Forces and potentials from energy bounds for ¹A₁g, ³Eu and ¹Eu in HeH₄⁴⁺ (centred square, R = 1 bohr)

Two electrons move in the continuum around fixed nuclei: H(1), H(2), H(3) and H(4) go round a square, at a distance R from He at its centre, where R = 1. In atomic units Ĥ = h₁ + h₂ + 1/r₁₂, with h = −∇²/2 − 2/r_He − 1/r_H(1) − 1/r_H(2) − 1/r_H(3) − 1/r_H(4). Energies omit the nuclear repulsion, 4·2/1 + 4·1/1.4142 + 2·1/2 ≈ 11.828. The point group is D4h, with He at (0, 0, 0) and H(1) at (1.00, 0, 0) and the others placed by symmetry. In each of the sectors ¹A₁g (totally symmetric), ³Eu (transforming like x) and ¹Eu, the levels are E₀ ≤ E₁ ≤ …, with each multiplet counted once. What does an enclosure of E₀ prove about the exact state?

Bounds are rounded outwards (lower ones and ρ down, upper ones up), and the factor 2λ + 2c − s is rounded up. Relative widths come from the printed numbers.

Certified lower bounds on the levels of h include −5.900 (1a₁g), −3.573 (1eu), −2.728 (2a₁g), −1.821 (3a₁g), −1.679 (2eu) and −1.187 (3eu). Their sums bound the levels of Ĥ, as the repulsion is positive. Bazley's projection, 1/r₁₂ ≥ (Q r₁₂ Q)⁻¹ with Q spanned by the pairs of 43 orbitals, restores part of it:

sector | some low configurations without repulsion | Bazley's E₀ ≥ | Bazley's E₁ ≥
¹A₁g | (1a₁g)² −11.800, 1a₁g 2a₁g −8.628, 1a₁g 3a₁g −7.721 | −10.572 | −7.841
³Eu | 1a₁g 1eu −9.473, 1a₁g 2eu −7.579, 1a₁g 3eu −7.087 | −8.735 | −7.156
¹Eu | 1a₁g 1eu −9.473, 1a₁g 2eu −7.579, 1a₁g 3eu −7.087 | −8.537 | −7.123

A normalized ψ of K correlated Gaussians has λ = ⟨Ĥ⟩ and r = (Ĥ − λ)ψ. Even with half its kinetic energy, h is certified to stay above −8.3. So with T the electrons' kinetic energy and any s > 0, Ĥ + c ≥ (T + s)/2 for c = 16.6 + s/2. Given ρ ≤ E₁ and μ ≥ ⟨r|(Ĥ + c)⁻¹|r⟩, the weighted Temple inequality bounds λ − E₀ by ε = μ(ρ + c)/(ρ − λ). Where Bazley's bound on E₀ is closer, ε is the distance to that. The part χ of ψ orthogonal to the exact state lies above ρ and has ⟨χ|Ĥ − E₀|χ⟩ ≤ ε, so ‖χ‖² ≤ b = ε/(ρ − λ) and ⟨χ|T|χ⟩ ≤ τ = 2ε + (2λ + 2c − s)b. By hydrogen's inequality ⟨χ|1/r|χ⟩ ≤ ‖χ‖‖∇χ‖, its 1/r₁₂ is at most √(bτ), and its Σ1/r over both electrons twice that. For an operator A ≥ 0, √⟨A⟩ obeys the triangle inequality, so the exact mean lies between the two values (√⟨ψ|A|ψ⟩ ± √⟨χ|A|χ⟩)², once the larger is divided by 1 − b. Each step is rounded outwards, with μ covering the rounding of λ, and each ± has one more unit in its last digit for the rounding of the root before it. Each Σ1/r is averaged over equivalent centres.

¹A₁g has ρ = −7.841, s = 5 and c = 19.1. Some smaller bases give:

K | λ | μ | ε | b | τ | √(T in ψ) ± √τ | exact T
16 | −10.5093 | 0.00286 | 0.0121 | 0.00454 | 0.0796 | 2.022 ± 0.284 | [3.0, 5.4]
32 | −10.51048 | 0.000330 | 0.00140 | 0.000525 | 0.00920 | 2.0220 ± 0.0961 | [3.70, 4.49]
64 | −10.510606 | 3.03×10⁻⁵ | 0.000128 | 4.80×10⁻⁵ | 0.000841 | 2.0220 ± 0.0291 | [3.97, 4.21]

At K = 128 (110 s), λ = −10.5106164 and μ = 2.45×10⁻⁶. Rounding up, ε = 0.0000104, b = 0.0000104/2.6696164 = 3.90×10⁻⁶, τ = 2·0.0000104 + 12.18·3.90×10⁻⁶ = 6.84×10⁻⁵ and √(bτ) = 1.64×10⁻⁵.

A | mean in ψ | its root ± √(bound in χ) | exact mean | relative width
T | 4.088492 | 2.02200 ± 0.00829 | [4.055, 4.123] | 1.7%
1/r₁₂ | 1.183661 | 1.08796 ± 0.00406 | [1.174, 1.193] | 1.6%
Σ1/r_He | 3.941058 | 1.98521 ± 0.00574 | [3.918, 3.964] | 1.2%
Σ1/r_H(1) | 1.975163 | 1.40540 ± 0.00574 | [1.959, 1.992] | 1.7%

³Eu has ρ = −7.156, s = 5 and c = 19.1. Some smaller bases give:

K | λ | μ | ε | b | τ | √(T in ψ) ± √τ | exact T
16 | −8.7219 | 0.00687 | 0.0131 | 0.00837 | 0.159 | 2.040 ± 0.400 | [2.6, 6.1]
32 | −8.72461 | 0.00109 | 0.00830 | 0.00530 | 0.101 | 2.041 ± 0.319 | [2.9, 5.6]
64 | −8.72504 | 0.000136 | 0.00104 | 0.000663 | 0.0126 | 2.041 ± 0.114 | [3.71, 4.65]

At K = 128 (51 s), λ = −8.725094 and μ = 1.84×10⁻⁵. Rounding up, ε = 0.000141, b = 0.000141/1.569094 = 8.99×10⁻⁵, τ = 2·0.000141 + 15.75·8.99×10⁻⁵ = 0.00170 and √(bτ) = 0.000391.

A | mean in ψ | its root ± √(bound in χ) | exact mean | relative width
T | 4.16598 | 2.0411 ± 0.0414 | [3.99, 4.34] | 8.4%
1/r₁₂ | 0.71987 | 0.8485 ± 0.0199 | [0.686, 0.755] | 9.6%
Σ1/r_He | 3.01656 | 1.7368 ± 0.0281 | [2.91, 3.12] | 7.0%
Σ1/r_H(1) | 1.89446 | 1.3764 ± 0.0281 | [1.81, 1.98] | 9.0%

¹Eu has ρ = −7.123, s = 5 and c = 19.1. Some smaller bases give:

K | λ | μ | ε | b | τ | √(T in ψ) ± √τ | exact T
16 | −8.4927 | 0.00873 | 0.0443 | 0.0324 | 0.615 | 2.032 ± 0.786 | [1.5, 8.3]
32 | −8.4961 | 0.00158 | 0.0138 | 0.0101 | 0.192 | 2.032 ± 0.440 | [2.5, 6.2]
64 | −8.49676 | 0.000201 | 0.00176 | 0.00129 | 0.0245 | 2.032 ± 0.158 | [3.5, 4.9]

At K = 128 (60 s), λ = −8.496840 and μ = 2.46×10⁻⁵. Rounding up, ε = 0.000215, b = 0.000215/1.373840 = 0.000157, τ = 2·0.000215 + 16.21·0.000157 = 0.00298 and √(bτ) = 0.000685.

A | mean in ψ | its root ± √(bound in χ) | exact mean | relative width
T | 4.13015 | 2.0323 ± 0.0547 | [3.91, 4.36] | 11%
1/r₁₂ | 0.89210 | 0.9445 ± 0.0263 | [0.843, 0.943] | 11%
Σ1/r_He | 3.04747 | 1.7457 ± 0.0372 | [2.91, 3.18] | 8.9%
Σ1/r_H(1) | 1.85603 | 1.3624 ± 0.0372 | [1.75, 1.96] | 11%

The total energy E is E₀ ∈ [λ − ε, λ] plus the centres' own [11.8284, 11.8285]. The virial theorem gives the force on a uniform stretch, −R dE/dR = E + ⟨T⟩:

state | E | E + ⟨T⟩ | dE/dR | the frame tends to
¹A₁g | [1.3177, 1.3179] | [5.3727, 5.4409] | [−5.441, −5.372] | expand
³Eu | [3.1031, 3.1035] | [7.0931, 7.4435] | [−7.45, −7.09] | expand
¹Eu | [3.3313, 3.3317] | [7.2413, 7.6917] | [−7.70, −7.24] | expand

The exact means are ordered (with overlapping ones in braces) as follows.
T: {¹Eu, ³Eu, ¹A₁g}
1/r₁₂: ³Eu < ¹Eu < ¹A₁g
Σ1/r_He: {³Eu, ¹Eu} < ¹A₁g
Σ1/r_H(1): {¹Eu, ³Eu, ¹A₁g}